Moment hierarchy for a compass-type model on the J₁–J₂ square lattice, K = (−1, −1)

Spins 1/2 with Pauli matrices σ = (X, Y, Z) sit on the infinite J₁–J₂ square lattice. Its 2D cell has one site (A), and A(1,0) is A shifted by (1,0) cells. Each cell's four bonds form two symmetry classes:
class 1, K₁ = −1: x-bonds A–A(1,0), A–A(0,1) (first neighbours, making a connected net)
class 2, K₂ = −1: y-bonds A–A(1,1), A–A(1,−1) (second neighbours, making separate nets)
H = Σ K σᵞᵢσᵞⱼ counts each bond once. Here γ is the bond's own axis. Bound the ground-state energy per site, e.

Bounds and proved ranges are rounded outwards (lower ends down, upper ends up), and a tiny safety margin can shift even round values. Gaps and percentages come from the printed numbers.

Let k₁, k₂ be the means of ⟨σᵞσᵞ⟩ over each class. Then e = −2k₁ − 2k₂. Squares give a first bound. Products are symmetrized, so that anticommuting strings cancel, and a string outside H is bounded by ±1.
Call A site 0 and A(1,0), A(−1,0), A(0,1), A(0,−1), A(1,1), A(1,−1), A(−1,1), A(−1,−1) sites 1 to 8, with T₁ = X₀X₁+X₀X₂+X₀X₃+X₀X₄ and T₂ = Y₀Y₅+Y₀Y₆+Y₀Y₇+Y₀Y₈. For V = −5.7 + T₁ + T₂,
  0 ≤ V² = 32.49 − 11.4 T₁ − 11.4 T₂ + T₁² + 2T₁T₂ + T₂².
On average T₁ = 4k₁, T₂ = 4k₂, T₁² ≤ 16, T₁T₂ = 0 and T₂² ≤ 16, so −45.6 k₁ − 45.6 k₂ ≥ −64.49.
Multiplying by 0.04386 gives e ≥ −2.82854 + R, with the remainder R = 0.00002 k₁ + 0.00002 k₂ (rounded away from zero). Since k₁ ≥ −1 and k₂ ≥ −1, R ≥ −0.00004. So e ≥ −2.8286.

Any state bounds e from above. These repeat a unit along the given cell vectors, perhaps with commuting or disjoint gates on top, so that interval arithmetic can evaluate them on the infinite lattice.
optimized unit | repeated by | e ≤
one unentangled spin | (1,0) (0,1) | −2 + 10⁻⁶
one spin with 4 commuting gates exp(−iθSᶻSᶻ), one a bond, in local axes | (1,0) (0,1) | −2.1331
one 16-site cluster | (4,0) (0,4) | −2.1021
one 16-site cluster joined by three 4-site gates | (4,0) (0,4) | −2.1353

The matrix ⟨P†Q⟩ over any list of operators is positive semidefinite in every state. A ground state averaged over symmetries keeps its energy, so entries can be equated under translations and 8 point operations, and many vanish or coincide by spin symmetries and time reversal. Optimizing over the remaining entries, or moments, is a semidefinite program, whose dual certificate is verified in interval arithmetic. The list is centred on A, with 1 included, and reach is the sum of an operator's sites' distances from the centre, in bonds. For example, with A, A(1,0), A(1,1), A(−1,0) as sites 0 to 3, the matrix's real part includes
P \ Q | X₀ | X₁ | X₃ | iZ₀Y₂
X₀ | 1 | k₁ | k₁ | k₂
X₁ | k₁ | 1 | ⟨X₁X₃⟩ | 0
X₃ | k₁ | ⟨X₁X₃⟩ | 1 | 0
iZ₀Y₂ | k₂ | 0 | 0 | 1

rung | operators added (how many) | moments | e ≥ | relative gap to −2.1353 | uncertified k₁, k₂ | seconds
1 | X, Y, Z to reach 1 (27); H's own bond strings to reach 1 (8) | 11 | −2.8285 | 32% | 0.71, 0.71 | <0.1
2 | X, Y, Z to reach 3 (147); H's own bond strings to reach 3 (52) | 110 | −2.8285 | 32% | 0.71, 0.71 | <0.1
3 | other Pauli strings on bonds to reach 2 (160) | 225 | −2.2339 | 4.6% | 0.58, 0.54 | 0.2
4 | products of spins two steps apart to reach 2 (288) | 729 | −2.2053 | 3.3% | 0.60, 0.50 | 0.6
5 | three-spin products to reach 2 (756) | 1387 | −2.1929 | 2.7% | 0.53, 0.57 | 4
6 | X, Y, Z to reach 5 (363); H's own bond strings to reach 4 (72); other Pauli strings on bonds to reach 5 (1024); products of spins two steps apart to reach 3 (648) | 6753 | −2.1718 | 1.7% | 0.54, 0.54 | 84
Three-spin products live on connected triples.

Starting from rung 5's −2.1929, each group of operators is either dropped or extended by one shell, and the extensions' gains were used to choose rung 6:
operators | e ≥ if dropped | next reach (how many) | moments | e ≥ if extended
X, Y, Z | −2.2025 | 4 (243) | 2382 | −2.1863
H's own bond strings | −2.1957 | 4 (72) | 1489 | −2.1926
other Pauli strings on bonds | −2.2048 | 3 (416) | 1758 | −2.1851
products of spins two steps apart | −2.2221 | 3 (648) | 2111 | −2.1889
three-spin products | −2.2053 | not run | – | –
Dropping products of spins two steps apart costs most, 0.0292 or 51% of that rung's gap. Of the extensions that were run, that of other Pauli strings on bonds gains most, 0.0078 or 14% of that rung's gap. Adding other Pauli strings on bonds gained 0.5946 at first, but only 0.0119 of that is lost by dropping them now.

Rung 6 raises the −2.8286 worked out above to −2.1718, with a separate certificate that isn't printed. So −2.1718 ≤ e ≤ −2.1353, which is 0.1353 to 0.1718 below the unentangled state's −2. Diagonalizing 16 sites with periods (4,0) (0,4) gives an uncertified −2.1998, which the lower bound rules out for the infinite lattice. Minimizing and maximizing a mean under rung 5 and e ≤ −2.1353 bounds it too.
symmetry-averaged mean | rung 6, uncertified | best trial state | proved range
k₁ | 0.544 | 0.148 | 0.110 to 0.953
k₂ | 0.542 | 0.919 | 0.114 to 0.958

At other values of K₂, rung 5 and a state with commuting gates, its repeating unit and angles chosen afresh for each row, give these bounds, beside the rung's uncertified means:
K₂ | e ≥ | e ≤ | relative gap | k₁ | k₂
−1.75 | −3.5771 | −3.5729 | 0.12% | 0.08 | 0.97
−1.5 | −3.0929 | −3.0857 | 0.23% | 0.10 | 0.96
−1.25 | −2.6186 | −2.6041 | 0.56% | 0.15 | 0.93
−0.75 | −2.0781 | −2.0693 | 0.43% | 0.95 | 0.12
−0.5 | −2.0325 | −2.0310 | 0.074% | 0.98 | 0.07
0 | −2.0001 | −1.9999 | 0.010% | 1.00 | 0.00